Binary alloy on the body-centred tetragonal lattice, with V₁, V₂, V₃, V₄ and V₆

The infinite body-centred tetragonal lattice consists of the integer points (x, y, z) with all three coordinates even or all odd, with metric R² = x² + y² + 3z². Each site has an occupation n = 0 or 1, and H = Σ V nᵢnⱼ, counting each pair once, with couplings labelled by symmetry class. A solute atom has n = 1, and a host atom n = 0.

class | R² | example | pairs per site
1 | 4 | (0,0,0) to (2,0,0) | 2
2 | 5 | (0,0,0) to (1,1,1) | 4
3 | 8 | (0,0,0) to (2,2,0) | 2
4 | 12 | (0,0,0) to (0,0,2) | 1
6 | 16 | (0,0,0) to (2,0,2), Δz = ±2 | 4

Bound the least energy per site E₀ at each concentration θ from 0 to 1/2, for (V₁, V₂, V₃, V₄, V₆) = (8, 4, 2, −1, 2), (4, 3, 4, −4, 2), (4, 1, 1, −1, 1), (12, 9, −4, 1, 1), (10, 9, 5, 5, −3) and (−4, −1, 3, −1, 1).

With spatial averages θ = ⟨n⟩ and P = ⟨nᵢnⱼ⟩, the energy per site is E = 2V₁P₁ + 4V₂P₂ + 2V₃P₃ + V₄P₄ + 4V₆P₆. An inequality that holds in every state of a small cluster can be averaged over all the cluster's symmetry images. That makes it a linear constraint on these moments in any configuration, periodic or not. Below, a, b, c, … are the values on a cluster's sites, in order, and brackets give the classes of their pairs. Coexisting domains of two structures attain the chord between their points (θ, E). Kanamori's method proves a chord to be E₀ by writing E minus the chord as a sum of nonnegative terms.

For (8, 4, 2, −1, 2), E = 16P₁ + 16P₂ + 4P₃ − P₄ + 8P₆. A search of periodic cells suggests these structures, with moments (θ, P₁, P₂, P₃, P₄, P₆):
I: the pure host; (0, 0, 0, 0, 0, 0); E = 0
II: solute atoms only where 2x + y ≡ 0 mod 5 (5-site cell, space group I4/m); (1/5, 0, 0, 0, 1/5, 0); E = −1/5
III: solute atoms only where 3x − y ≡ 0 mod 8 (4-site cell, space group Immm); (1/4, 0, 0, 1/8, 1/4, 0); E = 1/4
IV: solute atoms only where 2x + y ≡ 0, 1 mod 6 (6-site cell, space group Cmcm); (1/3, 0, 1/12, 1/6, 1/3, 0); E = 5/3
V: solute atoms only where x − y ≡ 0 mod 4 (2-site cell, space group Cmmm); (1/2, 0, 1/4, 1/2, 1/2, 0); E = 11/2

On the pair a (0,0,0), b (0,0,2) [in class 4], L₁ = ⟨b(1−a)⟩ = θ − P₄ ≥ 0.
Chord I–II is exact, as E + θ = L₁ + 16P₁ + 16P₂ + 4P₃ + 8P₆ ≥ 0.
On the 5-site cluster a (0,0,0), b (2,0,0), c (0,2,0), d (2,2,0), e (1,1,1) [ab, ac, bd, cd in class 1; ae, be, ce, de in 2; ad, bc in 3], the integer N = a+b+c+d+e has ⟨N⟩ = 5θ and ⟨N²⟩ = 5θ + 8P₁ + 8P₂ + 4P₃, so (N−1)(N−2) ≥ 0 gives L₂ = 1 − 5θ + 4P₁ + 4P₂ + 2P₃ ≥ 0.
Chord II–III is exact, as E − (9θ − 2) = L₁ + 2L₂ + 8P₁ + 8P₂ + 8P₆ ≥ 0.
On the rhombus a (1,−1,−1), b (0,0,0), c (2,0,0), d (1,1,1) [bc in 1; ab, ac, bd, cd in 2; ad in 6], N = a+b+c+d has ⟨N⟩ = 4θ and ⟨N²⟩ = 4θ + 2P₁ + 8P₂ + 2P₆, so (N−1)(N−2) ≥ 0 gives L₃ = 1 − 4θ + P₁ + 4P₂ + P₆ ≥ 0.
Chord III–IV is exact, as E − (17θ − 4) = L₁ + 2L₂ + 2L₃ + 6P₁ + 6P₆ ≥ 0.
On the square a (0,0,0), b (2,0,0), c (0,2,0), d (2,2,0) [ab, ac, bd, cd in 1; ad, bc in 3], N = a+b+c+d has ⟨N⟩ = 4θ and ⟨N²⟩ = 4θ + 8P₁ + 4P₃, so (N−1)(N−2) ≥ 0 gives L₄ = 1 − 4θ + 4P₁ + 2P₃ ≥ 0.
Chord IV–V is exact, as E − (23θ − 6) = L₁ + 4L₃ + 2L₄ + 4P₁ + 4P₆ ≥ 0.

The formation energies E − 43θ are −44/5 (II), −21/2 (III), −38/3 (IV) and −16 (V). A linear program at fixed θ also bounds E₀, starting from the range that the one-site moment leaves each term alone (Fréchet's inequalities). The table gives its bound at the θ of II, III, IV and V as larger clusters are admitted, and the worst gap there, relative to the 21/4 by which V beats a random arrangement with the same θ, which has E = 43/4.

θ | 1/5 | 1/4 | 1/3 | 1/2 | gap
each term alone (Fréchet) | −1/5 | −1/4 | −1/3 | −1/2 | 114%
plus L on ≤ 4 sites | −1/5 | −1/4 | 5/3 | 11/2 | 9.5%
plus L on ≤ 5 sites | −1/5 | 1/4 | 5/3 | 11/2 | 0

For (4, 3, 4, −4, 2), E = 8P₁ + 12P₂ + 8P₃ − 4P₄ + 8P₆. The candidates are:
I: θ = 0, E = 0
II: θ = 1/5, E = −4/5
VI: solute atoms only at (0,0,0), (3,3,1), with periods (0,0,2), (4,0,0), (0,4,0) (8-site cell, space group Cmcm); (1/4, 0, 1/16, 0, 1/4, 0); E = −1/4
VII: solute atoms only where 2x + y ≡ 0, 1 mod 5 (5-site cell, space group C2/m); (2/5, 1/10, 1/10, 1/10, 2/5, 1/10); E = 2
V: θ = 1/2, E = 5

Chord I–II is exact, as E + 4θ = 4L₁ + 8P₁ + 12P₂ + 8P₃ + 8P₆ ≥ 0.
On a (0,0,0), b (2,2,0), c (1,1,1), d (2,0,2), e (0,2,2) [ac, bc, cd, ce in 2; ab, de in 3; ad, ae, bd, be in 6], N = a+b+c+d+e has ⟨N⟩ = 5θ and ⟨N²⟩ = 5θ + 8P₂ + 4P₃ + 8P₆, so (N−1)(N−2) ≥ 0 gives L₅ = 1 − 5θ + 4P₂ + 2P₃ + 4P₆ ≥ 0.
Chord II–VI is exact, as E − (11θ − 3) = 4L₁ + 2L₂ + L₅ + 2P₃ + 4P₆ ≥ 0.
Chord VI–VII is exact, as E − (15θ − 4) = 4L₁ + L₂ + L₄ + 2L₅ ≥ 0.
On (0,0,0), (2,0,0), (0,0,2) [ab in 1; ac in 4; bc in 6], (a+b−c)(a+b−c−1) ≥ 0 gives L₆ = θ + P₁ − P₄ − P₆ ≥ 0.
On the sites of L₅, N = a+b+c+d+e has ⟨N⟩ = 5θ and ⟨N²⟩ = 5θ + 8P₂ + 4P₃ + 8P₆, so (N−2)(N−3) ≥ 0 gives L₇ = 3 − 10θ + 4P₂ + 2P₃ + 4P₆ ≥ 0.
Chord VII–V is exact, as E − (30θ − 10) = L₄ + 4L₆ + 3L₇ ≥ 0.
The formation energies E − 32θ are −36/5 (II), −33/4 (VI), −54/5 (VII) and −11 (V). At θ = 2/5 the linear program's bound, with Fréchet's inequalities always kept, drops from 2 to 7/5 without L₄. No other single L matters there.

For (4, 1, 1, −1, 1), E = 8P₁ + 4P₂ + 2P₃ − P₄ + 4P₆. The candidates are:
I: θ = 0, E = 0
II: θ = 1/5, E = −1/5
IV: θ = 1/3, E = 1/3
V: θ = 1/2, E = 3/2

Chord I–II is exact, as E + θ = L₁ + 8P₁ + 4P₂ + 2P₃ + 4P₆ ≥ 0.
Chord II–IV is exact, as E − (4θ − 1) = L₁ + L₂ + 4P₁ + 4P₆ ≥ 0.
Chord IV–V is exact, as E − (7θ − 2) = L₁ + L₃ + L₄ + 3P₁ + 3P₆ ≥ 0.
The formation energies E − 17θ are −18/5 (II), −16/3 (IV) and −7 (V).

For (12, 9, −4, 1, 1), E = 24P₁ + 36P₂ − 8P₃ + P₄ + 4P₆. The candidates are:
I: θ = 0, E = 0
VIII: solute atoms only where 3x + 3y + 2z ≡ 0 mod 12 (6-site cell, space group Cmmm); (1/6, 0, 0, 1/6, 0, 0); E = −4/3
IX: solute atoms only at (0,0,0), with periods (2,2,0), (2,−2,0), (0,0,2) (4-site cell, space group P4/mmm); (1/4, 0, 0, 1/4, 1/4, 0); E = −7/4
X: solute atoms only where 3x + 3y + 2z ≡ 0, 4 mod 12 (6-site cell, space group Cmmm); (1/3, 0, 1/12, 1/3, 1/6, 0); E = 1/2
V: θ = 1/2, E = 11/2

On (0,0,0), (2,2,0) [in class 3], L₈ = ⟨a(1−b)⟩ = θ − P₃ ≥ 0.
Chord I–VIII is exact, as E + 8θ = 8L₈ + 24P₁ + 36P₂ + P₄ + 4P₆ ≥ 0.
On the octahedron a (0,0,0), b (2,0,0), c (1,−1,1), d (1,1,1), e (0,0,2), f (2,0,2) [ab, cd, ef in 1; ac, ad, bc, bd, ce, cf, de, df in 2; ae, bf in 4; af, be in 6], N = a+b+c+d+e+f has ⟨N⟩ = 6θ and ⟨N²⟩ = 6θ + 6P₁ + 16P₂ + 4P₄ + 4P₆, so (N−1)(N−2) ≥ 0 gives L₉ = 1 − 6θ + 3P₁ + 8P₂ + 2P₄ + 2P₆ ≥ 0.
Chord VIII–IX is exact, as E − (−5θ − 1/2) = 8L₈ + (1/2)L₉ + (45/2)P₁ + 32P₂ + 3P₆ ≥ 0.
On the tetrahedron a (0,0,0), b (2,0,0), c (1,−1,1), d (1,1,1) [ab, cd in 1; ac, ad, bc, bd in 2], N = a+b+c+d has ⟨N⟩ = 4θ and ⟨N²⟩ = 4θ + 4P₁ + 8P₂, so (N−1)(N−2) ≥ 0 gives L₁₀ = 1 − 4θ + 2P₁ + 4P₂ ≥ 0.
Chord IX–X is exact, as E − (27θ − 17/2) = 3L₃ + 8L₈ + (1/2)L₉ + 5L₁₀ + (19/2)P₁ ≥ 0.
On the rectangle a (0,0,0), b (2,0,0), c (0,0,2), d (2,0,2) [ab, cd in 1; ac, bd in 4; ad, bc in 6], N = a+b+c+d has ⟨N⟩ = 4θ and ⟨N²⟩ = 4θ + 4P₁ + 4P₄ + 4P₆, so (N−1)(N−2) ≥ 0 gives L₁₁ = 1 − 4θ + 2P₁ + 2P₄ + 2P₆ ≥ 0.
Chord X–V is exact, as E − (30θ − 19/2) = 3L₃ + 8L₈ + 6L₁₀ + (1/2)L₁₁ + 8P₁ ≥ 0.
The formation energies E − 57θ are −65/6 (VIII), −16 (IX), −37/2 (X) and −23 (V). At θ = 1/2 the linear program's bound drops from 11/2 to 5/2 without L₁₀ and 5 without L₁₁. No other single L matters there.

For (10, 9, 5, 5, −3), E = 20P₁ + 36P₂ + 10P₃ + 5P₄ − 12P₆. The candidates are:
I: θ = 0, E = 0
XI: solute atoms only where 3x + 2y + 3z ≡ 0 mod 12 (6-site cell, space group C2/m); (1/6, 0, 0, 0, 0, 1/12); E = −1
XII: solute atoms only where x + y + z ≡ 0 mod 4 (4-site cell, space group I4/mmm); (1/4, 0, 0, 1/4, 0, 1/4); E = −1/2
XIII: solute atoms only where 3x + 2y + 3z ≡ 0, 2 mod 12 (6-site cell, space group C2/c); (1/3, 0, 1/12, 1/6, 0, 1/4); E = 5/3
XIV: solute atoms only where x + y + z ≡ 0, 1 mod 4 (4-site cell, space group I4₁/amd); (1/2, 0, 1/4, 1/2, 0, 1/2); E = 8

On (2,0,0), (0,2,0), (0,0,2) [ab in 3; ac, bc in 6], (a+b−c)(a+b−c−1) ≥ 0 gives L₁₂ = θ + P₃ − 2P₆ ≥ 0.
Chord I–XI is exact, as E + 6θ = 6L₁₂ + 20P₁ + 36P₂ + 4P₃ + 5P₄ ≥ 0.
On the octahedron a (1,1,−1), b (0,0,0), c (2,0,0), d (0,2,0), e (2,2,0), f (1,1,1) [bc, bd, ce, de in 1; ab, ac, ad, ae, bf, cf, df, ef in 2; be, cd in 3; af in 4], N = a+b+c+d+e+f has ⟨N⟩ = 6θ and ⟨N²⟩ = 6θ + 8P₁ + 16P₂ + 4P₃ + 2P₄, so (N−1)(N−2) ≥ 0 gives L₁₃ = 1 − 6θ + 4P₁ + 8P₂ + 2P₃ + P₄ ≥ 0.
Chord XI–XII is exact, as E − (6θ − 2) = 6L₁₂ + 2L₁₃ + 12P₁ + 20P₂ + 3P₄ ≥ 0.
Chord XII–XIII is exact, as E − (26θ − 7) = 5L₁₀ + 6L₁₂ + 2L₁₃ + 2P₁ + 3P₄ ≥ 0.
On the sites of L₁₃, N = a+b+c+d+e+f has ⟨N⟩ = 6θ and ⟨N²⟩ = 6θ + 8P₁ + 16P₂ + 4P₃ + 2P₄, so (N−2)(N−3) ≥ 0 gives L₁₄ = 3 − 12θ + 4P₁ + 8P₂ + 2P₃ + P₄ ≥ 0.
Chord XIII–XIV is exact, as E − (38θ − 11) = 5L₁₀ + 6L₁₂ + 2L₁₄ + 2P₁ + 3P₄ ≥ 0.
The formation energies E − 59θ are −65/6 (XI), −61/4 (XII), −18 (XIII) and −43/2 (XIV). At θ = 1/2 the linear program's bound drops from 8 to 34/5 without L₁₄. No other single L matters there.

For (−4, −1, 3, −1, 1), E = −8P₁ − 4P₂ + 6P₃ − P₄ + 4P₆. The candidates are:
I: θ = 0, E = 0
XV: solute atoms only where 5x − z ≡ 0, 2, 6, 20 mod 24 (12-site cell, space group C2/m); (1/3, 5/24, 1/6, 1/12, 1/12, 1/24); E = −7/4
XVI: solute atoms only where y ≡ 0, 1 mod 4 (4-site cell, space group Pmmn); (1/2, 1/4, 1/4, 0, 1/2, 1/4); E = −5/2

On (0,0,0), (2,0,0), (0,2,0) [ab, ac in 1; bc in 3], (b+c−a)(b+c−a−1) ≥ 0 gives L₁₅ = θ − 2P₁ + P₃ ≥ 0.
On the tetrahedron a (0,0,0), b (2,0,0), c (0,2,0), d (0,0,2) [ab, ac in 1; bc in 3; ad in 4; bd, cd in 6], N = b+c+d−a has ⟨N⟩ = 2θ and ⟨N²⟩ = 4θ − 4P₁ + 2P₃ − 2P₄ + 4P₆, so N(N−1) ≥ 0 gives L₁₆ = θ − 2P₁ + P₃ − P₄ + 2P₆ ≥ 0.
On the sites of L₅, N = a+b−c+d+e has ⟨N⟩ = 3θ and ⟨N²⟩ = 5θ − 8P₂ + 4P₃ + 8P₆, so N(N−1) ≥ 0 gives L₁₇ = θ − 4P₂ + 2P₃ + 4P₆ ≥ 0.
On a (0,−2,0), b (−2,0,0), c (0,0,0), d (2,0,0), e (0,2,0), f (−1,−1,1), g (1,−1,1), k (−1,1,1), l (1,1,1), m (0,0,2), add these lines, whose means follow the arrows:
  4c + f + g + k + l → 8θ
  −2(ac + bc + cd + ce) → −8P₁
  −(af + ag + bf + bk + dg + dl + ek + el + fm + gm + km + lm) → −12P₂
  2(ab + ad + be + de) + fl + gk → 10P₃
  −2cm → −2P₄
  2(am + bm + dm + em) → 8P₆
Over 2¹⁰ states the least sum is 0, so L₁₈ = 4θ − 4P₁ − 6P₂ + 5P₃ − P₄ + 4P₆ ≥ 0.
Chord I–XV is exact, as E + (21/4)θ = (5/2)L₁₅ + (1/2)L₁₆ + (1/4)L₁₇ + (1/2)L₁₈ ≥ 0.
On the sites of L₅, N = a+b−c+d+e has ⟨N⟩ = 3θ and ⟨N²⟩ = 5θ − 8P₂ + 4P₃ + 8P₆, so (N−1)(N−2) ≥ 0 gives L₁₉ = 1 − 2θ − 4P₂ + 2P₃ + 4P₆ ≥ 0.
Chord XV–XVI is exact, as E − (−(9/2)θ − 1/4) = (5/2)L₁₅ + (1/2)L₁₆ + (1/2)L₁₈ + (1/4)L₁₉ ≥ 0.
The formation energies E + 3θ are −3/4 (XV) and −1 (XVI). At θ = 1/2 the linear program's bound drops from −5/2 to −39/11 without L₁₅ and −21/8 without L₁₉. No other single L matters there.

The searches whose results were kept took 0.2 s, with candidate clusters and inequalities already listed.